The 6gπ level of SH¹⁶⁺ at R = 2.5 bohr

An electron in ℝ³ has H = −½Δ − 16/r_A − 1/r_B in atomic units, with A and B fixed 2.5 apart. In ξ = (r_A+r_B)/2.5 and η = (r_B−r_A)/2.5, 6gπ has axial angular momentum m = 1, one node in ξ and 3 nodes in η. We enclose the 6gπ eigenvalue E.

Bounds are rounded outwards (lower ones down, upper ones up). Gaps and percentages come from the printed numbers, unless stated otherwise.

At R = 0 the level is the 6g state of charge 17, at −289/72. 3pπ, 4dπ, 5fπ and 6gπ never cross, so at large R they end at −128/9 (n = 3 on A), −8 (n = 4 on A), −128/25 (n = 5 on A) and −32/9 (n = 6 on A), 6gπ with parabolic numbers n₁ = 1, n₂ = 3.

With E = −(8/25)p², 2r_Ar_B(H−E) splits into
X = −∂(ξ²−1)∂ + 1/(ξ²−1) + p²(ξ²−1) − 42.5ξ on ξ > 1 and Y = −∂(1−η²)∂ + 1/(1−η²) + p²(1−η²) − 37.5η on |η| < 1.
Let α be X's second eigenvalue, and β Y's fourth. Both grow with p, and they cancel at the p of 6gπ. So any p and λ with α ≥ λ ≥ −β prove E ≥ −(8/25)p², and the reverse inequalities prove the reverse.

For a lower bound take p = 3.56 and λ = −31, and put ν = 42.5/2p = 2125/356 and x = 7.12(ξ−1). Expand in Laguerre functions, f = √x e^(−x/2) Σ cₖLₖ⁽¹⁾(x), whose squared norms go as the binomials C(k+1,1). X is the diagonal 14.24(k+1) − ν(ν−1) − 42.5, plus D†D with D = x d/dx + x/2 − 1769/356, minus 3.56/(x+14.24). D†D is a sum of squares that link neighbouring k. The last term is −1/4 plus more squares, since f²x/(x+14.24) is the minimum of (f−d)² + xd²/14.24 over a second series d with coefficients dₖ. Dropping the squares that reach k ≥ 4 can only lower X + 31. It leaves a diagonal tail ≥ 29.7 and this form, exact in the proof and rounded here:
−27.17c₀² − 25.86c₁² + 3.927c₂² + 62.20c₃² + (4.469c₀ + 2c₁)² + 2(3.469c₁ + 3c₂)² + 3(2.469c₂ + 4c₃)² + 0.25(c₀ − d₀)² + 0.5(c₁ − d₁)² + 0.75(c₂ − d₂)² + (c₃ − d₃)² + 0.03511(d₀ − d₁)² + 0.1053(d₁ − d₂)² + 0.2107(d₂ − d₃)².
Gaussian elimination, here and below on the exact form, gives the pivots 0.285 (d₀), −7.17 (c₀), 0.636 (d₁), 13.4 (c₁), 1.05 (d₂), 8.27 (c₂), 1.17 (d₃), 4.81 (c₃). Each negative one counts an eigenvalue under λ, and with one negative pivot, α ≥ −31.

On series Σ (2l+1)uₗPₗ⁽¹⁾(η) of associated Legendre functions, Y − 31 has the form Σ C(l+1,2)[(2l+1)(l²+l−68.5)uₗ² + 37.5(l+2)(uₗ−uₗ₊₁)² + 12.6736(l+2)(l+3)(uₗ−uₗ₊₂)²/(2l+3)]. Dropping the squares that reach l ≥ 10 leaves a tail ≥ 41.5 and this symmetric 9×9 band matrix:
l | diagonal | to l+1 | to l+2 | pivot
1 | −56.58 | −112.5 | −30.42 | −56.6
2 | −266.4 | −450 | −108.6 | −42.7
3 | −514.1 | −1125 | −253.5 | 3056
4 | −397.5 | −2250 | −483.9 | −127
5 | 907.4 | −3938 | −818.9 | 41162
6 | 4764 | −6300 | −1277 | 6077
7 | 13198 | −9450 | −1879 | 6841
8 | 26369 | −13500 | – | 9194
9 | 33761 | – | – | 3799
With 3 negative pivots, β ≥ 31 and E ≥ −(8/25)(3.56)² ≥ −4.056.

For an upper bound keep every square, but set the coefficients with k ≥ 4 or l ≥ 10 to zero, which can only raise α and β. At p = 3.52, λ = −31.5 and ν = 2125/352, X + 31.5 gives
−27.58c₀² − 27.00c₁² + 1.747c₂² + 58.65c₃² + (4.537c₀ + 2c₁)² + 2(3.537c₁ + 3c₂)² + 3(2.537c₂ + 4c₃)² + 4(1.537c₃)² + 0.25(c₀ − d₀)² + 0.5(c₁ − d₁)² + 0.75(c₂ − d₂)² + (c₃ − d₃)² + 0.03551(d₀ − d₁)² + 0.1065(d₁ − d₂)² + 0.2131(d₂ − d₃)² + 0.3551d₃²,
with pivots 0.286 (d₀), −6.96 (c₀), 0.638 (d₁), 13.9 (c₁), 1.05 (d₂), 7.03 (c₂), 1.52 (d₃), −14.9 (c₃), so α < −31.5. Y − 31.5 gives Σ C(l+1,2)[(2l+1)(l²+l−69)uₗ² + 37.5(l+2)(uₗ−uₗ₊₁)² + 12.3904(l+2)(l+3)(uₗ−uₗ₊₂)²/(2l+3)]:
l | diagonal | to l+1 | to l+2 | pivot
1 | −58.76 | −112.5 | −29.74 | −58.8
2 | −276.3 | −450 | −106.2 | −60.9
3 | −541.5 | −1125 | −247.8 | 2010
4 | −455.7 | −2250 | −473.1 | −367
5 | 800.9 | −3938 | −800.6 | 15247
6 | 4589 | −6300 | −1249 | 5138
7 | 12927 | −9450 | −1837 | 5035
8 | 28617 | −13500 | – | 4309
9 | 55359 | – | – | −16460
With 4 negative pivots, β < 31.5 and E < −3.964.

Keeping N Laguerre and L Legendre terms, and tuning p, gives these bounds on E. The spreads are the distances between the two bounds on α, and on β, at the true p.
N | L | α spread | β spread | lower | upper | gap/(−E) | time
0 | 0 | – | – | −20.9 | none | – | 6 ms
3 | 5 | 2 | 23 | −6.29 | −3.06 | 81% | 8 ms
3 | 7 | 2 | 5 | −4.43 | −3.75 | 17% | 8 ms
4 | 9 | 0.06 | 0.5 | −4.040 | −3.981 | 1.5% | 8 ms
5 | 11 | 0.0001 | 0.005 | −3.98988 | −3.98932 | 0.014% | 9 ms
5 | 13 | 0.0001 | 2×10⁻⁵ | −3.989383 | −3.989367 | 0.00040% | 9 ms
6 | 15 | 2×10⁻⁷ | 2×10⁻⁸ | −3.989372792 | −3.989372773 | 4.8×10⁻⁷% | 8 ms
The first row, with no squares, solves 8p + 21.25/p − 451.5625/p² = 60.25. With long cuts but one whole group of squares omitted, the bound is −11.1 without 37.5(1−η) (178% too low), −5.41 without p²(1−η²) (36% too low), −5.10 without D†D (28% too low) and −3.9954 without the differences of the dₖ (0.15% too low).

Uncertified, the eigenfunctions of X and Y for 6gπ have ⟨ξ⟩ = 1.719, ⟨ξ²⟩ = 3.345, ⟨η⟩ = 0.003 and ⟨η²⟩ = 0.296. So ⟨1/r_A⟩ = (4/5)(1.719 + 0.003)/(3.345 − 0.296) = 0.452, ⟨1/r_B⟩ = (4/5)(1.719 − 0.003)/(3.345 − 0.296) = 0.450. Their unrounded values give ⟨−½Δ⟩ = 3.69 and, by the virial theorem, dE/dR = 0.12.

Going through the components of 6g, cuts that reach a gap of 0.01% before rounding give:
level | ξ, η nodes | p | N | L | E
6gσ | 1, 4 | 3.6 | 5 | 13 | [−4.1659, −4.1657]
6gπ | 1, 3 | 3.5 | 5 | 12 | [−3.9895, −3.9893]
6gδ | 1, 2 | 3.5 | 5 | 10 | [−3.9098, −3.9094]
6gφ | 1, 1 | 3.5 | 4 | 9 | [−3.8616, −3.8612]
6gγ | 1, 0 | 3.5 | 4 | 7 | [−3.8288, −3.8283]
This proves 6gσ < 6gπ < 6gδ < 6gφ < 6gγ.